Free energy of a mixed-spin Heisenberg cluster of six sites

Quantum spins a, d, e, f of size 1 and b, c of size 5/2 have H = ΣJ S·S′ = a·c + b·d + b·e + c·e + 2 (b·c + d·f). With ħ and Boltzmann's constant 1, bound F = −T ln Z at T = 8.

Bounds are rounded outwards (lower ones down, upper ones up), and the gaps between them come from the printed numbers.

There are 3⁴ × 6² = 2916 states. With X = S(S + 1) = 2 and 35/4, the means mₙ of Hⁿ over them are m₁ = 0, m₂ = ΣJ²XX′/3 = (4×2×(35/4) + 4×(35/4)² + 4×2²)/3 = 523/4 and, with one triangle, bce, m₃ = (2/3)ΣΠ(JX) − ΣJ³XX′/6 = (2/3)(1225/4) − (1429/2)/6 = 1021/12. Exact integer traces give the next ones as 5237489/144, 6141865/108, 854232583/64.

Adding angular momenta, a·c ≥ −7/2, 2 b·c ≥ −35/2, b·d ≥ −7/2, e·(b + c) ≥ −6 and 2 d·f ≥ −4, so H ≥ −69/2. Parallel spins give the ceiling 49/2.

Z/2916 is the mean over the spectrum of φ(x) = exp(−(1/8)x), whose derivatives alternate in sign. A Gauss, Radau or Lobatto rule replaces the spectrum by a few weighted nodes with the same first K moments. It fixes none, one or both of those two ends as nodes, and the others are the roots of an orthogonal polynomial. By Hermite's remainder it overestimates Z if it has a node at −69/2, and otherwise underestimates it.
K = 2: Radau gives (523/5284) φ(−69/2) + 0.9010 φ(523/138) ≈ 7.386 + 0.561, so F ≥ −80.407.
   Radau gives 0.8211 φ(−523/98) + (523/2924) φ(49/2) ≈ 1.6000 + 0.0084, so F ≤ −67.625.
K = 3: Lobatto gives 0.0432171 φ(−69/2) + 0.829905 φ(−1.949) + 0.126878 φ(49/2) ≈ 3.22515 + 1.05885 + 0.00593, so F ≥ −75.474.
   Gauss, from the roots of 6276x² − 4084x − 820587, gives 0.5142215 φ(−11.11386) + 0.48578 φ(11.765) ≈ 2.0629 + 0.1116, so F ≤ −70.038.
K = 4: Radau, from the roots of x² − 5.338168x − 112.9853, gives 0.014083 φ(−69/2) + 0.59085 φ(−8.2904) + 0.3951 φ(13.63) ≈ 1.0510 + 1.6655 + 0.0719, so F ≥ −72.028.
   Radau, from the roots of x² + 7.28995x − 88.3727, gives 0.374218 φ(−13.7276) + 0.5644 φ(6.438) + 0.06137 φ(49/2) ≈ 2.0814 + 0.2524 + 0.0029, so F ≤ −70.613.
K = 5: Lobatto, from the roots of x² + 2.916x − 96.90, gives 0.006198 φ(−69/2) + 0.45211 φ(−11.409) + 0.4935 φ(8.493) + 0.04819 φ(49/2) ≈ 0.4625 + 1.8819 + 0.1707 + 0.0023, so F ≥ −71.210.
   Gauss, from the roots of x³ − 1.14858x² − 277.428x + 65.0939, gives 0.245796 φ(−16.2118) + 0.5288 φ(0.2345) + 0.2254 φ(17.13) ≈ 1.8649 + 0.5135 + 0.0265, so F ≤ −70.843.
K = 6: Radau, from the roots of x³ − 6.6365x² − 248.13x + 685.14, gives 0.002455 φ(−69/2) + 0.31863 φ(−14.213) + 0.4979 φ(2.648) + 0.1810 φ(18.20) ≈ 0.1832 + 1.8831 + 0.3576 + 0.0186, so F ≥ −70.968.
   Radau, from the roots of x³ + 9.208x² − 201.9x − 850.1, gives 0.1711 φ(−17.85) + 0.4694 φ(−3.821) + 0.3291 φ(12.46) + 0.03040 φ(49/2) ≈ 1.5932 + 0.7568 + 0.0693 + 0.0014, so F ≤ −70.896.

Twenty traces took 5 s. Gaps are relative to −T ln 2916 − F, which is 7.09 at the last row's midpoint.
K | F ≥ | F ≤ | gap
6 | −70.968 | −70.896 | 1.0%
7 | −70.924 | −70.909 | 0.21%
8 | −70.9150 | −70.9126 | 0.034%
9 | −70.91347 | −70.91309 | 0.0054%
10 | −70.913233 | −70.913180 | 0.00075%
11 | −70.9131983 | −70.9131916 | 9.4×10⁻⁵%
For the lower bound at K = 6, the bond-by-bond floor −71/2 gives −70.972, and the floor −25.44 from a certified diagonalization gives −70.936.

The susceptibility has χT = tr M²e^(−H/T)/Z, with M = ΣSᶻ. The same rules bound that trace, on the spectrum weighted by M², and it is divided by the opposite bound on Z. The mean of M² over all states is ΣX/3 = 17/2, that of M²H is (2/9)ΣJXX′ = 1849/36, and higher powers of H give 279223/216, 6974555/432, 1056858037/2592. With K = 12:
T | F ≥ | F ≤ | χT ≥ | χT ≤
32 | −257.306 | −257.305 | 7.004 | 7.005
16 | −131.544 | −131.543 | 5.782 | 5.783
8 | −70.914 | −70.913 | 4.159 | 4.160
4 | −43.314 | −43.312 | 2.726 | 2.729
2 | −32.13 | −31.86 | 1.52 | 2.21